A band-filling lower bound for the Hubbard model on the simple cubic lattice at n = 1/2

Spin-½ electrons move on an infinite three-dimensional lattice. The bond vectors, in the lattice basis, are (1,0,0), (0,1,0), (0,0,1). Each site has six bonds.

  H = −Σ_bonds t T_ij + Σ_sites U d_i,

with T_ij = Σ_σ (c†_iσ c_jσ + h.c.), n_i = n_i↑ + n_i↓ and d_i = n_i↑ n_i↓. Here t = 1 and U = 12. There are n = 1/2 electrons per site, and e is the ground-state energy per site. How well does Pauli's principle for the Hubbard operators bound e?

Bounds are rounded outwards (lower ones down, upper ones up). Gaps and percentages come from the printed numbers.

All sites are equivalent, so a ground state averaged over lattice symmetries and spin rotations has ⟨n_iσ⟩ = 1/4. Split c_σ into ξ_σ = c_σ(1 − n_−σ) and η_σ = c_σ n_−σ. Their mean anticommutators are 3/4 and 1/4, with no cross term. On a site Σ_σ η†η = 2d and ξ†η = 0, so for any μ and λ, H − μN is a quadratic form in (ξ, η). Each level ε of the hopping matrix gives it the block [[ε − μ, ε − λ], [ε − λ, ε − μ + 6]]. Since 0 ≤ A†A ≤ {A, A†} for any sum A of these operators, the matching block of occupations lies between 0 and diag(3/4, 1/4). Its least energy f is the sum of the negative eigenvalues of that diagonal matrix times the form's block. They solve E² − τE + D = 0, with τ the product's trace and D its determinant. With both spins,
  e ≥ 0.5μ + 2 avg f(ε),
where avg is the mean over the levels.

The band is ε = −2 cos k₁ − 2 cos k₂ − 2 cos k₃. Let w sum the products of t over the walks of j steps from the origin to each site. By j:
    1: 1 on (−1,0,0), (0,−1,0), (0,0,−1), (0,0,1), (0,1,0), (1,0,0). Σw² = 6.
    2: 6 on (0,0,0); 2 on (−1,−1,0), (−1,0,−1), (−1,0,1), (−1,1,0), (0,−1,−1), (0,−1,1), (0,1,−1), (0,1,1), (1,−1,0), (1,0,−1), (1,0,1), (1,1,0); 1 on (−2,0,0), (0,−2,0), (0,0,−2), (0,0,2), (0,2,0), (2,0,0). Σw² = 90.
    3: 15 on 6 sites; 6 on 8 sites; 3 on 24 sites; 1 on 6 sites. Σw² = 1860.
    4: 90 on (0,0,0); 48 on 12 sites; 28 on 6 sites; 12 on 24 sites; 6 on 12 sites; 4 on 24 sites; 1 on 6 sites. Σw² = 44730.
    5: 310 on 6 sites; 180 on 8 sites; 110 on 24 sites; 45 on 6 sites; 30 on 24 sites; 20 on 24 sites; 10 on 24 sites; 5 on 24 sites; 1 on 6 sites. Σw² = 1172556.
    6: 1860 on (0,0,0); 1200 on 12 sites; 795 on 6 sites; 480 on 24 sites; 300 on 12 sites; 210 on 24 sites; 90 on 8 sites; 66 on 6 sites; 60 on 48 sites; 30 on 24 sites; 20 on 12 sites; 15 on 24 sites; 6 on 24 sites; 1 on 6 sites. Σw² = 32496156.
The moment M_j = avg ε^j is (−1)^j w at the start, and M_2j = Σw². So M_2 = 6, M_4 = 90, M_6 = 1860 and M_8 = 44730, and odd ones vanish.

A site's |t| add up to 6, so x = ε/6 lies in [−1, 1], and any polynomial p(x) ≤ f there gives a bound. It suffices that p ≤ 0, p ≤ τ and p² − τp + D ≥ 0, which exact root isolation confirms. The mean of x^j is M_j/6^j, shown rounded where it is long.
  μ = −0.8, λ = −2.9: τ = ε + 2.3, D = 0.3375ε − 0.556875, p = −2.491x² + 1.651x − 0.274, and −0.4 + 2(−0.274 − 2.491 × 1/6) gives e ≥ −1.7784.
  μ = −1.7, λ = −3.2: τ = ε + 3.2, D = 0.5625ε + 0.534375, p = −0.912x⁴ + 2.135x³ − 1.618x² + 0.431x − 0.038, and −0.85 + 2(−0.038 − 1.618 × 1/6 − 0.912 × 5/72) gives e ≥ −1.5920.
  μ = −1.2, λ = −2.9: τ = ε + 2.7, D = 0.4875ε + 0.043125, p = −1.514x⁶ − 2.18x⁵ + 2.354x⁴ + 3.229x³ − 3.136x² + 0.636x − 0.038, and −0.6 + 2(−0.038 − 3.136 × 1/6 + 2.354 × 5/72 − 1.514 × 0.039866) gives e ≥ −1.5152.
For the last, with each entry rounded from its exact value:
ε | τ | D | roots | f | p
−6 | −3.300 | −2.882 | −4.017, 0.717 | −4.017 | −4.019
−4.5 | −1.800 | −2.151 | −2.621, 0.821 | −2.621 | −2.649
−3 | −0.300 | −1.419 | −1.351, 1.051 | −1.351 | −1.352
−1.5 | 1.200 | −0.688 | −0.424, 1.624 | −0.424 | −0.432
0 | 2.700 | 0.043 | 0.016, 2.684 | 0 | −0.038
1.5 | 4.200 | 0.774 | 0.193, 4.007 | 0 | −0.018
3 | 5.700 | 1.506 | 0.278, 5.422 | 0 | −0.045
4.5 | 7.200 | 2.237 | 0.325, 6.875 | 0 | −0.005
6 | 8.700 | 2.968 | 0.356, 8.344 | 0 | −0.649

Upper bounds come from trial states. Uncorrelated sites, filled at random so as to minimize just the on-site terms, have energy 0. A Hartree–Fock state (local spins up to 0.25, a net spin of 0.25 per site) gives e ≤ −1.0014. Separate rods holding 2/3 of the bonds, in matrix-product states of bond dimension 50, give e ≤ −0.9436. A gap is the distance from a lower bound to −1.0014, relative to the energy 1.0014 gained over the uncorrelated sites.

Higher degrees use longer walks:
highest degree allowed | μ | λ | lower bound | gap | seconds
2 | −0.8 | −2.9 | −1.7784 | 78% | 0.2
4 | −1.7 | −3.2 | −1.5920 | 59% | 0.2
6 | −1.2 | −2.9 | −1.5152 | 51% | 0.2
8 | −1.4 | −2.67 | −1.4704 | 47% | 0.3
12 | −1.36 | −2.53 | −1.4474 | 45% | 0.3
16 | −1.35 | −2.47 | −1.4393 | 44% | 0.5
24 | −1.38 | −2.43 | −1.4321 | 43% | 0.7

Bounding the two parts of H separately gives −1.5856 for the free band (at degree 24) and 0 for the on-site term, a gap of 58%. The table's last row closes 26% of that. With λ = μ, so that no multiple of ξ†η = 0 is added to H − μ Σ c†c, degree 24 gives −1.4955 in place of −1.4321.

Anderson's bound instead spreads one cell of H − μN over equivalent terms of an operator h on the sites 001 010 011 012 021 111, numbered from 1, and takes its lowest level over all particle numbers. Sites are named by position, so 100 is the site at (1,0,0). The best weights, at μ = −0.23, round to
  h = −3(T_13 + T_23 + T_34 + T_35 + T_36)/5 + 4.93(d_1 + d_2 + d_4 + d_5 + d_6)/5 + 7.07 d_3 − 0.35(n_1 + n_2 + n_4 + n_5 + n_6)/5 + 0.58 n_3.
With 0, 1, 2, … electrons the lowest levels are about 0.00, −1.13, −1.826, −1.819, −1.823, −1.801, −1.55, −0.69, 0.18, 1.05, 1.93, 4.55, 12.46. The proved minimum gives e ≥ −1.8259 − 0.23 × 0.5 = −1.9409. A separate certificate, not shown, has less rounded coefficients, and its own minimum over all particle numbers gives −1.9397.
Below, U varies, and new upper bounds are from mean-field states.
U | separate parts | degree 24 | cluster | upper bound
3 | −1.5856 | −1.4855 | −2.1744 | −1.3779
6 | −1.5856 | −1.4566 | −2.0705 | −1.1963
12 | −1.5856 | −1.4321 | −1.9397 | −1.0014
24 | −1.5856 | −1.4107 | −1.8132 | −1.0014
48 | −1.5856 | −1.3949 | −1.7173 | −1.0014
The cluster never beats the degree-24 bound here.

Result: −1.4321 ≤ e ≤ −1.0014, a gap of 43%. The lower bound comes from band filling at degree 24, by a separate certificate that is not shown.